13 repelling beads joined by 14 springs

Classical beads a to m move in three dimensions. Each of the springs ab, af, bc, cd, ce, cg, ef, gh, hi, hl, hm, ij, jk, kl has the energy r²/2, and each of the 78 pairs of beads adds 1/r, r being their distance. Springs can cross. Enclose the lowest energy E₀.

Bounds are rounded outwards (lower ones down, upper ones up), the best c down, and energies in other dimensions up. Unless stated otherwise, gaps come from the printed bounds, and shares of the gap are rounded so that they add up.

For any w > 0, 1/r ≥ m(w) − wr²/2 with m = (3/2)w^(1/3), and equality at w = 1/r³. Giving each pair a weight w leaves Σ m(w) plus a quadratic form in the positions, with the matrix Ω = L − L(w), where L is the springs' graph Laplacian and L(w) that of the weights. So Ω ⪰ 0 proves E₀ ≥ Σ m(w).

Equal weights. The degrees are 2, 2, 4, 1, 2, 2, 2, 4, 2, 2, 2, 2, 1, and det(λ − L) = λ(λ² − 5λ + 5)²(λ⁴ − 8λ³ + 17λ² − 10λ + 1)(λ⁴ − 10λ³ + 31λ² − 36λ + 13). Its lowest nonzero root, 0.12504, must cover the eigenvalue 13w of L(w), so w = 0.009618 (rounded down) and E₀ ≥ 24.88.

Paths. There are 14, 21, 14, 13, 12, 4 pairs at graph distances D = 1, 2, 3, 4, 5, 6. Try w = c/D³. By Cauchy–Schwarz a pair's r² is at most D times the sum of r² along a shortest path, so it loads each spring there by c/D², shared equally among such paths. The loads, divided by c, are
cg gh: 1 + 4/4 + 8/9 + 13/16 + 12/25 + 4/36 = 4.2925
bc ce hi hl: 1 + 4/4 + 3/9 + 4/16 + 5/25 + 2/36 = 2.8389
cd hm: 1 + 3/4 + 3/9 + 3/16 + 2/25 = 2.3508
ab ef ij kl: 1 + 2/4 + 2/9 + 1/16 + 3/25 + 2/36 = 1.9603
af jk: 1 + 2/4 = 1.5
Loads up to 1 keep Ω ⪰ 0, so c ≈ 0.2330. The unrounded c gives m ≈ 0.9230, 0.4615, 0.3077, 0.2307, 0.1846, 0.1538 and E₀ ≥ 32.75. Testing Ω directly allows c = 0.3172, for 36.29.

Free weights. E is convex in the Gram matrix of the beads, so its minimum in 12 dimensions is easy to find, and its unrounded distances give the best w, here rounded down.
pairs | D | r | w | m | r in 3D
ab ef ij kl | 1 | 1.253 | 0.507 | 1.19608 | 1.25
af jk | 1 | 1.160 | 0.64 | 1.29266 | 1.16
bc ce hi hl | 1 | 1.471 | 0.314 | 1.01953 | 1.47
cd hm | 1 | 1.271 | 0.486 | 1.17933 | 1.27
cg gh | 1 | 1.835 | 0.161 | 0.81602 | 1.84
ac cf hj hk | 2 | 2.502 | 0.0638 | 0.59937 | 2.50
ae bf ik jl | 2 | 1.876 | 0.151 | 0.79876 | 1.88
bd de im lm | 2 | 2.207 | 0.093 | 0.67960 | 2.20
be il | 2 | 1.678 | 0.211 | 0.89300 | 1.68
bg eg gi gl | 2 | 3.072 | 0.0345 | 0.48831 | 3.07
ch | 2 | 3.670 | 0.0202 | 0.40852 | 3.67
dg gm | 2 | 2.364 | 0.0757 | 0.63454 | 2.36
ad df jm km | 3 | 3.155 | 0.0318 | 0.47523 | 3.15
ag fg gj gk | 3 | 4.193 | 0.0135 | 0.35717 | 4.20
bh ci cl eh | 3 | 4.845 | 0.00879 | 0.30957 | 4.85
cm dh | 3 | 4.027 | 0.0153 | 0.37238 | 4.04
ah cj ck fh | 4 | 5.974 | 0.00468 | 0.25090 | 5.97
bi bl ei el | 4 | 6.001 | 0.00462 | 0.24983 | 5.91–6.15
bm di dl em | 4 | 5.102 | 0.00752 | 0.29388 | 5.02
dm | 4 | 4.484 | 0.011 | 0.33360 | 4.73
ai al bj bk ej ek fi fl | 5 | 7.130 | 0.00275 | 0.21015 | 7.11–7.25
am dj dk fm | 5 | 6.172 | 0.00425 | 0.24297 | 6.04
aj ak fj fk | 6 | 8.266 | 0.00177 | 0.18145 | 8.31–8.39
Ω has the diagonal 0.575, 0.658, 2.535, 0.139, 0.658, 0.575, 1.335, 2.535, 0.658, 0.575, 0.575, 0.658, 0.139, and exact elimination finds only the positive pivots 0.575, 0.236, 0.837, 0.03, 0.02, 0.003, 0.248, 0.460, 0.237, 0.01, 0.01, 0.0009. So E₀ ≥ 41.369. Weights of 14 digits (0.02 s) give 41.3933, and with the best of 150 descents in 3D,
41.3933 ≤ E₀ ≤ 41.3959.

Relative to the upper bound, the gap is 40% with equal weights, 21% with paths, 12% with the best c and 0.0063% with free weights. The relaxed optimum spans 5 dimensions (numerically), with Σx² = 115, 4.00, 2.49, 2.08, 2.08 along its principal axes. The trial has Σx² = 116, 5.86, 4.16. Of the gap, from unrounded values, 0.3% is the quadratic form Ω, and the tangents lose 99.7%, led by the rows of dm (37.8%), am (19.5%) and bi (16.2%). The best energies found in 1D (51.4587) and in 2D (41.5412) obey the same bound.